Rydberg blockade on a 36-site patch of the Lieb lattice, at detuning Δ = 1

36 atoms sit on a square grid of spacing 1 (dots are empty):
  .  .  .  .  1  .  .  .  .  .  .
  .  .  .  .  2  .  .  .  .  .  .
  .  .  .  3  4  5  6  7  8  9 10
  .  . 11  . 12  . 13  .  .  .  .
 14 15 16 17 18 19 20 21  .  .  .
  .  . 22  . 23  . 24  .  .  .  .
  .  . 25 26 27 28 29 30  .  .  .
  .  . 31  . 32  . 33  .  .  .  .
  .  . 34  .  .  .  .  .  .  .  .
  .  . 35  .  .  .  .  .  .  .  .
  .  . 36  .  .  .  .  .  .  .  .
A radius of 1.6 blockades 67 pairs. No such pair may be doubly excited. In units of half the Rabi frequency, H = −Σ σˣᵢ − Δk on the allowed configurations, where k counts excited atoms and Δ = 1. Bound the lowest energy E₀.

Bounds, including those on Hψ/ψ, ⟨k⟩ and the cliques' levels, are rounded outwards (lower ones down, upper ones up). Widths come from the printed bounds.

Keeping the blockade only inside the cliques {1,2}, {3,4,12}, {5,6,13}, {7,8}, {9,10}, {11,16,17}, {14,15}, {18,19,23}, {20,21,24}, {22,25,26}, {27,28,32}, {29,30,33}, {31,34}, {35,36} enlarges the space, which can only lower the energy. Each clique is then a superatom whose drive grows as √size, with lowest level −(1 + √(1 + 4×3))/2 > −2.303 and −(1 + √(1 + 4×2))/2 = −2, so E₀ ≥ −8×2.303 − 6×2 = −30.424. Keeping it inside the larger parts {1…18} and {19…36}, with 2856 and 2344 states, certified diagonalization gives E₀ ≥ −14.351 − 13.619 = −27.97.

Off-diagonal elements are ≤ 0, so E₀ ≥ min Hψ/ψ for any ψ > 0 (Barta). The N(k) configurations with k excitations leave at most F(k) atoms free to be excited. Take ψ = 0.77ᵏ. Then Hψ/ψ (last column) is lowest for an excited set that leaves the most free:
k | N | F | −k/0.77 − k − 0.77F ≥
0 | 1 | 36 | −27.72
1 | 36 | 34 | −28.48
2 | 563 | 32 | −29.24
3 | 5062 | 30 | −30
4 | 29,177 | 28 | −30.76
5 | 113,784 | 26 | −31.52
6 | 308,767 | 24 | −32.28
7 | 590,500 | 21 | −32.27
8 | 797,224 | 18 | −32.25
9 | 753,662 | 15 | −32.24
10 | 489,360 | 12 | −32.23
11 | 210,622 | 9 | −32.22
12 | 56,314 | 6 | −32.21
13 | 8206 | 3 | −32.2
14 | 466 | 0 | −32.19
So this ψ gives E₀ ≥ −32.28. From above, ψ = 0.95ᵏ weights the rows by N×0.9025ᵏ ≈ 1, 32.5, 459, 3721, 19,357, 68,127, 166,845, 287,972, 350,880, 299,365, 175,429, 68,143, 16,443, 2162, 111. The unrounded weights give ⟨k⟩ ≥ 8.004, so E₀ ≤ −(1 + 2/0.95)⟨k⟩ ≤ −24.85.

Now let ψ be any function of k. Barta gives E₀ ≥ −32.22 if every ratio r(k) = ψ(k+1)/ψ(k) has F(k)r(k) ≤ 32.22 − k − k/r(k−1). Rounding each down:
  r(0) = 32.22/36 → 0.895
  r(1) = (32.22 − 1 − 1/0.895)/34 → 0.8853
  r(2) = (32.22 − 2 − 2/0.8853)/32 → 0.8737
  r(3) = (32.22 − 3 − 3/0.8737)/30 → 0.8595
  r(4) = (32.22 − 4 − 4/0.8595)/28 → 0.8416
  r(5) = (32.22 − 5 − 5/0.8416)/26 → 0.8184
  r(6) = (32.22 − 6 − 6/0.8184)/24 → 0.787
  r(7) = (32.22 − 7 − 7/0.787)/21 → 0.7774
  r(8) = (32.22 − 8 − 8/0.7774)/18 → 0.7738
  r(9) = (32.22 − 9 − 9/0.7738)/15 → 0.7726
  r(10) = (32.22 − 10 − 10/0.7726)/12 → 0.773
  r(11) = (32.22 − 11 − 11/0.773)/9 → 0.7766
  r(12) = (32.22 − 12 − 12/0.7766)/6 → 0.7946
  r(13) = (32.22 − 13 − 13/0.7946)/3 → 0.9531
and finally 32.22 − 14 − 14/0.9531 ≈ 3.5 ≥ 0. This is a tridiagonal eigenproblem with squared off-diagonals (k+1)F(k) = 36, 68, 96, 120, 140, 156, 168, 168, 162, 150, 132, 108, 78, 42. Rayleigh's upper bound replaces F(k) by its mean (k+1)N(k+1)/N(k), giving 36, 62.6, 80.9, 92.2, 97.5, 97.7, 93.7, 86.4, 76.6, 64.9, 52.1, 38.5, 24.6, 11.1.

Barta's and Rayleigh's bounds, each optimized separately, with parameters counted after symmetry and widths relative to the 10.9 that driving provably gains below −14:
  ψ(k), from the two tridiagonal eigenvalues (14 parameters): [−32.22, −24.90], 67%
The larger parts do better from below, and narrow that to [−27.97, −24.90], 28%.

Elsewhere ψ(k) gives [−8.10, −7.32] at Δ = −4, [−24.08, −18.32] at Δ = 0, [−42.00, −34.34] at Δ = 2 and [−282.09, −280.55] at Δ = 20. For large Δ the ends approach −14Δ − 42/Δ and −14Δ − 11.1/Δ.